Proving the ground-state spin of a seven-site cluster with 13 bonds as a site energy varies

The seven sites have one orbital each, and the 13 bonds are 1–2–…–7, 1–7, 2–5, 3–5, 3–6, 3–7, 4–7 and 5–7. The Hamiltonian is H = −t Σ hᵢⱼ + U Σ nᵢ↑nᵢ↓ + V Σ (nᵢ − 1)(nⱼ − 1), where hᵢⱼ = Σσ (c†ᵢσ cⱼσ + h.c.) hops along a bond. Here t = 1, U = 4 and V = 1 on the bonds, so energies are in units of t.

Let H(λ) be this Hamiltonian with the energy of site 1 raised by λ. E(S) is the finite model's lowest energy with six electrons and total spin S. Which spin is lowest at each point of 1.5 ≤ λ ≤ 6?

Lower bounds are rounded down, intervals where the spin is proved are rounded inwards, and those that contain a crossing outwards. Percentages come from the printed intervals.

Values on a grid prove nothing in between, but each E is a minimum of functions linear in λ, and so is concave. It therefore lies above the chord through any two lower bounds, between their points, and below the straight line ⟨H(λ)⟩ of any one trial state, whose slope is that state's occupation of the shifted sites. The lower bounds below come from verified Cholesky factorizations (the numbers of multiplets are 490 for S = 0 and 588 for S = 1; 1.4 s in all), and the lines from the lowest state at each point, rounded upwards.

λ | E(0) ≥ | line above E(0) | E(1) ≥ | line above E(1) | other spins ≥
1.5 | −5.8315 | −6.7439 + 0.6083λ | −5.7655 | −6.6042 + 0.5592λ | −5.1463
2 | −5.5542 | −6.5557 + 0.5008λ | −5.5141 | −6.4081 + 0.4471λ | −4.8856
2.5 | −5.3300 | −6.324 + 0.3977λ | −5.3168 | −6.1785 + 0.3448λ | −4.6780
2.75 | −5.2365 | −6.2017 + 0.3511λ | −5.2363 | −6.0623 + 0.3004λ | −4.5924
2.8 | −5.2192 | −6.1773 + 0.3422λ | −5.2215 | −6.0394 + 0.2922λ | −4.5766
3 | −5.1542 | −6.0804 + 0.3088λ | −5.1662 | −5.95 + 0.2613λ | −4.5174
4 | −4.9130 | −5.6534 + 0.1852λ | −4.9651 | −5.5745 + 0.1524λ | −4.2992
4.8 | −4.8594 | −4.9893 + 0.0271λ | −4.8642 | −5.3632 + 0.104λ | −4.1877
5 | −4.8541 | −4.982 + 0.0256λ | −4.8443 | −5.3204 + 0.0953λ | −4.1655
6 | −4.8317 | −4.9501 + 0.0198λ | −4.7661 | −5.151 + 0.0642λ | −4.0779

The lines above E(0) from λ = 5 and 6 meet at λ ≈ 5.500, at a height of −4.8412. The nearest rival chord, under E(1), is at −4.8052 there and clears both ends too, so S = 0 on that whole interval. Between λ = 5 and 4.8, the chord under E(1) minus the line −4.982 + 0.0256λ above E(0) goes from 0.0097 to −0.00508, which gives S = 0 from 5 down to 4.869. Between λ = 4.8 and 5, the chord under E(0) minus the line −5.3632 + 0.104λ above E(1) goes from 0.0046 to −0.0109, which gives S = 1 from 4.8 up to 4.859. The points were chosen one at a time, each near the middle of a long stretch that was still open. Using every interval's chords and the lines from its two ends, they decide this much:

point added | proved | share of the range left open
1.5 and 6 | S = 0 on (1.5, 1.67) and (5.68, 6) | 89%
4 | S = 0 on (1.5, 1.72) and (5.19, 6); S = 1 on (3.76, 4.46) | 62%
3 | S = 0 on (1.5, 1.81) and (5.19, 6); S = 1 on (2.94, 4.46) | 41%
2.5 | S = 0 on (1.5, 1.91), (2.25, 2.63) and (5.19, 6); S = 1 on (2.87, 4.46) | 29%
5 | S = 0 on (1.5, 1.91), (2.25, 2.63) and (4.9, 6); S = 1 on (2.87, 4.71) | 17%
2 | S = 0 on (1.5, 2.63) and (4.9, 6); S = 1 on (2.87, 4.71) | 9.6%
2.8 | S = 0 on (1.5, 2.7) and (4.9, 6); S = 1 on (2.78, 4.71) | 6.0%
4.8 | S = 0 on (1.5, 2.703) and (4.869, 6); S = 1 on (2.774, 4.859) | 1.8%
2.75 | S = 0 on (1.5, 2.745) and (4.869, 6); S = 1 on (2.757, 4.859) | 0.49%

The singlet and the triplet cross somewhere in 2.745 ≤ λ ≤ 2.757. At λ = 2.75 their lines' slopes are 0.3511 and 0.3004, so raising λ favours the triplet. The triplet and the singlet cross somewhere in 4.859 ≤ λ ≤ 4.869. At λ = 4.8 their lines' slopes are 0.104 and 0.0271, so raising λ favours the singlet.